The zero-point energy of springs on an infinite decorated chain of three sites per cell

Each site has a position x and a momentum p = −i∂/∂x. H is the sum of h over all shifts of the site numbers by multiples of 3. Enclose the ground-state energy per cell, e₀, for
  (a) 2h = p₁² + p₂² + p₃² + 3x₁² + 2x₂² + x₃² + 3(x₁ − x₃)² + 4(x₂ − x₃)² + (x₂ − x₅)² + (x₃ − x₅)²
  (b) 2h = p₁² + p₂² + p₃² + 2x₁² + x₂² + x₃² + (x₁ − x₃)² + (x₂ − x₃)² + (x₂ − x₅)² + (x₃ − x₅)²

Bounds are rounded outwards (lower ones down, upper ones up), and the rounded matrix W has its diagonal lowered where the proof needs it. Percentages come from the rounded numbers as printed.

(a) The potential is xᵀKx/2, with K = {K₁₁ = 6, K₁₃ = −3, K₂₂ = 9, K₂₃ = −4, K₂₅ = −1, K₃₃ = 9, K₃₅ = −1}, symmetric and periodic, with traces taken per cell. Dropping the springs gives e₀ ≥ 1/2 + √2/2 + √3/2 ≥ 2.0731, and a product of Gaussians gives e₀ ≤ ½Σ√Kᵢᵢ = 3 + √6/2 ≤ 4.2248. The exact answer is ½ tr √K, so let W be a rounded, symmetric √K. With A = ∇ + Wx and R = K − W², 2H = A†·A + ΣWᵢᵢ + xᵀRx. If R is diagonally dominant then R ⪰ 0, and ½ tr W is a lower bound. The energy of the state exp(−xᵀWx/2) exceeds that by ¼ tr(RW⁻¹), which is at most (tr R)/(4w) if W ⪰ w > 0.

Keeping only the diagonal and the bonds, take W = {W₁₁ = 2.2, W₁₃ = −0.6, W₂₂ = 2.6, W₂₃ = −0.7, W₂₅ = −0.2, W₃₃ = 2.6, W₃₅ = −0.2}.
Then R = {R₁₁ = 0.8, R₁₂ = −0.42, R₁₃ = −0.12, R₁₅ = −0.12, R₂₂ = 1.63, R₂₃ = −0.4, R₂₅ = −0.1, R₂₆ = −0.14, R₂₈ = −0.04, R₃₃ = 1.35, R₃₅ = −0.1, R₃₆ = −0.14, R₃₈ = −0.04}, whose diagonal dominates by 0.14, 0.13, 0.27. So e₀ ≥ 3.7. Gershgorin's discs give w = 1.1, and e₀ ≤ 3.7 + 3.78/(4·1.1) = 1003/220 ≤ 4.5591, which does not improve on the earlier upper bound.

Take W = {W₁₁ = 2.3, W₁₂ = −0.08, W₁₃ = −0.58, W₁₅ = −0.02, W₂₂ = 2.74, W₂₃ = −0.72, W₂₅ = −0.2, W₂₆ = −0.04, W₂₈ = −0.02, W₃₃ = 2.7, W₃₅ = −0.2, W₃₆ = −0.04, W₃₈ = −0.02}.
Then R = {R₁₁ = 0.3668, R₁₂ = −0.0184, R₁₃ = −0.1616, R₁₄ = −0.0016, R₁₅ = −0.0312, R₁₆ = −0.0408, R₁₈ = −0.0172, R₁₉ = −0.0008, R₁,₁₁ = −0.0004, R₂₂ = 0.8444, R₂₃ = −0.1876, R₂₄ = −0.0396, R₂₅ = −0.0904, R₂₆ = 0.0408, R₂₇ = −0.0016, R₂₈ = 0.0472, R₂₉ = −0.024, R₂,₁₁ = −0.0088, R₂,₁₂ = −0.0008, R₂,₁₄ = −0.0004, R₃₃ = 0.81, R₃₄ = −0.0396, R₃₅ = −0.102, R₃₆ = 0.0392, R₃₇ = −0.0016, R₃₈ = 0.0464, R₃₉ = −0.024, R₃,₁₁ = −0.0088, R₃,₁₂ = −0.0008, R₃,₁₄ = −0.0004}, whose diagonal dominates by 0.0108, 0.0316, 0.0268. So e₀ ≥ 3.87. Gershgorin's discs give w = 1.06, and e₀ ≤ 3.87 + 2.0212/(4·1.06) = 1843/424 ≤ 4.3467, which does not improve on the earlier upper bound.

Hence 3.87 ≤ e₀ ≤ 4.2248, a gap of 16% of the upper bound on what the springs add (4.2248 − 2.0731 = 2.1517). Numerically (uncertified) e₀ ≈ 4.0561, so the lower bound has 52% of the slack.

(b) Now K = {K₁₁ = 3, K₁₃ = −1, K₂₂ = 5, K₂₃ = −1, K₂₅ = −1, K₃₃ = 4, K₃₅ = −1}. Without springs, e₀ ≥ 1 + √2/2 ≥ 1.7071, and a product of Gaussians gives e₀ ≤ ½Σ√Kᵢᵢ = 1 + √3/2 + √5/2 ≤ 2.9841.

Take W = {W₁₁ = 1.6, W₁₃ = −0.3, W₂₂ = 1.9, W₂₃ = −0.3, W₂₅ = −0.3, W₃₃ = 1.7, W₃₅ = −0.3}.
Then R = {R₁₁ = 0.35, R₁₂ = −0.09, R₁₃ = −0.01, R₁₅ = −0.09, R₂₂ = 1.03, R₂₃ = −0.01, R₂₅ = 0.05, R₂₆ = −0.09, R₂₈ = −0.09, R₃₃ = 0.84, R₃₅ = −0.01, R₃₆ = −0.09, R₃₈ = −0.09}, whose diagonal dominates by 0.16, 0.37, 0.45. So e₀ ≥ 2.6. Gershgorin's discs give w = 0.7, and e₀ ≤ 2.6 + 2.22/(4·0.7) = 95/28 ≤ 3.3929, which does not improve on the earlier upper bound.

Take W = {W₁₁ = 1.68, W₁₂ = −0.02, W₁₃ = −0.28, W₁₅ = −0.02, W₂₂ = 2.12, W₂₃ = −0.26, W₂₅ = −0.26, W₂₆ = −0.02, W₂₈ = −0.02, W₃₃ = 1.9, W₃₅ = −0.26, W₃₆ = −0.02, W₃₈ = −0.02}.
Then R = {R₁₁ = 0.0984, R₁₂ = −0.002, R₁₃ = −0.008, R₁₄ = −0.0004, R₁₅ = −0.002, R₁₆ = −0.0112, R₁₈ = −0.0112, R₁₉ = −0.0004, R₁,₁₁ = −0.0004, R₂₂ = 0.2328, R₂₃ = −0.0392, R₂₄ = −0.0112, R₂₅ = 0.0136, R₂₆ = 0.0024, R₂₇ = −0.0004, R₂₈ = 0.0068, R₂₉ = −0.0108, R₂,₁₁ = −0.0108, R₂,₁₂ = −0.0004, R₂,₁₄ = −0.0004, R₃₃ = 0.1748, R₃₄ = −0.0112, R₃₅ = −0.0392, R₃₆ = −0.002, R₃₇ = −0.0004, R₃₈ = 0.0024, R₃₉ = −0.0108, R₃,₁₁ = −0.0108, R₃,₁₂ = −0.0004, R₃,₁₄ = −0.0004}, whose diagonal dominates by 0.0392, 0.0368, 0.0116. So e₀ ≥ 2.85. Gershgorin's discs give w = 0.96, and e₀ ≤ 2.85 + 0.506/(4·0.96) = 1145/384 ≤ 2.9818.

Hence 2.85 ≤ e₀ ≤ 2.9818, a gap of 10% of the upper bound on what the springs add (2.9818 − 1.7071 = 1.2747). Numerically e₀ ≈ 2.9153, so the upper bound has 50% of the slack.